Borromean windows of AABC and its parts, in barrier-ringed wells

Particles move in the three-dimensional continuum at zero total momentum, with H = Σkᵢpᵢ² + gΣxᵢⱼ v(rᵢⱼ), p = −i∇ and v(r) = −exp(−r²) + 0.3 exp(−(r/2)²). Here k = ħ²/2m is 1 for A, 1 for B and 1 for C, and x is 0.8 for AA, 1 for AB, 1 for AC and 0 for BC. Like particles are bosons. For AAB, AAC, ABC and AABC, numbered as written, bound the critical g above which H has negative spectrum. Which can be bound while none of their parts is?

Bounds are rounded outwards (lower ones down, upper ones up), which can only narrow a proved window. The table's ratios come from the printed bounds, and are also rounded outwards.

Counting nodes at zero energy shows that p² + gv first binds at g₀ ∈ [8.9724, 8.9725]. So a pair binds at g₀(kᵢ + kⱼ)/x, which is in [22.431, 22.432] for AA, [17.944, 17.945] for AB and [17.944, 17.945] for AC.
If the kinetic energy T is at least Σaᵢⱼpᵢⱼ², with each pᵢⱼ conjugate to rᵢⱼ, then H ≥ 0 for g ≤ g₀ min(a/x). The naive shares (kᵢ + kⱼ)/(number of bodies − 1) drop each pair's overall motion, and Hall and Post's (kᵢ + kⱼ)(mᵢ + mⱼ)/Σm do not. Better still, take a simplex with squared edges Dᵢⱼ, put (Dⱼₗ − Dᵢₗ)/2Dᵢⱼ of each spectator's pₗ into pᵢⱼ, match T whenever pᵢ = −pⱼ and the rest vanish, and tune D until a is nearly proportional to x. Shares and their equations are exact rationals, used unrounded, and decimals of a/x are rounded down. In the other direction, a trial state has negative energy above g = ⟨T⟩/⟨−Σxv⟩.

AAB. For AA and AB, the naive a/x = (5/4, 1) gives 8.972, and Hall and Post's (5/3, 4/3) gives 11.963. Edges D₁₂ = 23 and D₁₃ = 21 give p₁₂ = (p₁ − p₂)/2 and p₁₃ = (p₁ − p₃)/2 − (1/21)p₂. Matching needs
a₁₂ + 0.5998 a₁₃ ≈ 2
(1/4) a₁₂ + 1.2046 a₁₃ ≈ 2
so T ≈ 1.147 p₁₂² + 1.422 (p₁₃² + p₂₃²). Now a/x ≥ (1.433, 1.422), and nothing binds up to 12.758.

AAC. For AA and AC, the naive a/x = (5/4, 1) gives 8.972, and Hall and Post's (5/3, 4/3) gives 11.963. Edges D₁₂ = 23 and D₁₃ = 21 give p₁₂ = (p₁ − p₂)/2 and p₁₃ = (p₁ − p₃)/2 − (1/21)p₂. Matching needs
a₁₂ + 0.5998 a₁₃ ≈ 2
(1/4) a₁₂ + 1.2046 a₁₃ ≈ 2
so T ≈ 1.147 p₁₂² + 1.422 (p₁₃² + p₂₃²). Now a/x ≥ (1.433, 1.422), and nothing binds up to 12.758.

ABC. For AB and AC, the naive a/x = (1, 1) gives 8.972, and Hall and Post's (4/3, 4/3) gives 11.963. Edges D₁₂ = 26, D₁₃ = 26 and D₂₃ = 38 give p₁₂ = (p₁ − p₂)/2 + (3/13)p₃, p₁₃ = (p₁ − p₃)/2 + (3/13)p₂ and p₂₃ = (p₂ − p₃)/2. Matching needs
a₁₂ + (49/676) a₁₃ + (1/4) a₂₃ = 2
(49/676) a₁₂ + a₁₃ + (1/4) a₂₃ = 2
(361/676) a₁₂ + (361/676) a₁₃ + a₂₃ = 2
so T = (676/363) p₁₂² + (676/363) p₁₃² + (4/363) p₂₃². Now a/x ≥ (1.862, 1.862), and nothing binds up to 16.706.

AABC. For AA, AB and AC, the naive a/x = (5/6, 2/3, 2/3) gives 5.981, and Hall and Post's (5/4, 1, 1) gives 8.972. Edges D₁₂ = 43, D₁₃ = 47, D₁₄ = 47 and D₃₄ = 60 give p₁₂ = (p₁ − p₂)/2, p₁₃ = (p₁ − p₃)/2 + (2/47)p₂ + (13/94)p₄, p₁₄ = (p₁ − p₄)/2 + (2/47)p₂ + (13/94)p₃ and p₃₄ = (p₃ − p₄)/2. Matching needs
a₁₂ + 0.4185 a₁₃ + 0.4185 a₁₄ ≈ 2
(1/4) a₁₂ + 1.2944 a₁₃ + 0.1400 a₁₄ + (1/4) a₃₄ ≈ 2
(1/4) a₁₂ + 0.1400 a₁₃ + 1.2944 a₁₄ + (1/4) a₃₄ ≈ 2
0.8148 a₁₃ + 0.8148 a₁₄ + a₃₄ ≈ 2
so T ≈ 0.9763 p₁₂² + 1.223 (p₁₃² + p₂₃²) + 1.223 (p₁₄² + p₂₄²) + 0.006920 p₃₄². Now a/x ≥ (1.220, 1.222, 1.222), and nothing binds up to 10.946.

Sums of correlated Gaussians (their number and time in brackets) give upper bounds. The last column is the critical g relative to the g at which one of the cluster's pairs first binds, so it is at most 1.
cluster | critical g ≥ | ≤, small basis | ≤, large basis | ratio
AAB | 12.758 | 13.422 (8, 0.1 s) | 13.421 (32, 0.9 s) | [0.710, 0.748]
AAC | 12.758 | 13.422 (8, 0.1 s) | 13.421 (32, 0.9 s) | [0.710, 0.748]
ABC | 16.706 | 17.127 (8, 0.1 s) | 17.109 (32, 0.7 s) | [0.930, 0.954]
AABC | 10.946 | 11.619 (10, 0.2 s) | 11.614 (48, 4.0 s) | [0.609, 0.648]
AAB is bound with no bound part for 13.421 < g ≤ 17.944. AAC is bound with no bound part for 13.421 < g ≤ 17.944. ABC is bound with no bound part for 17.109 < g ≤ 17.944. AABC is bound with no bound part for 11.614 < g ≤ 12.758.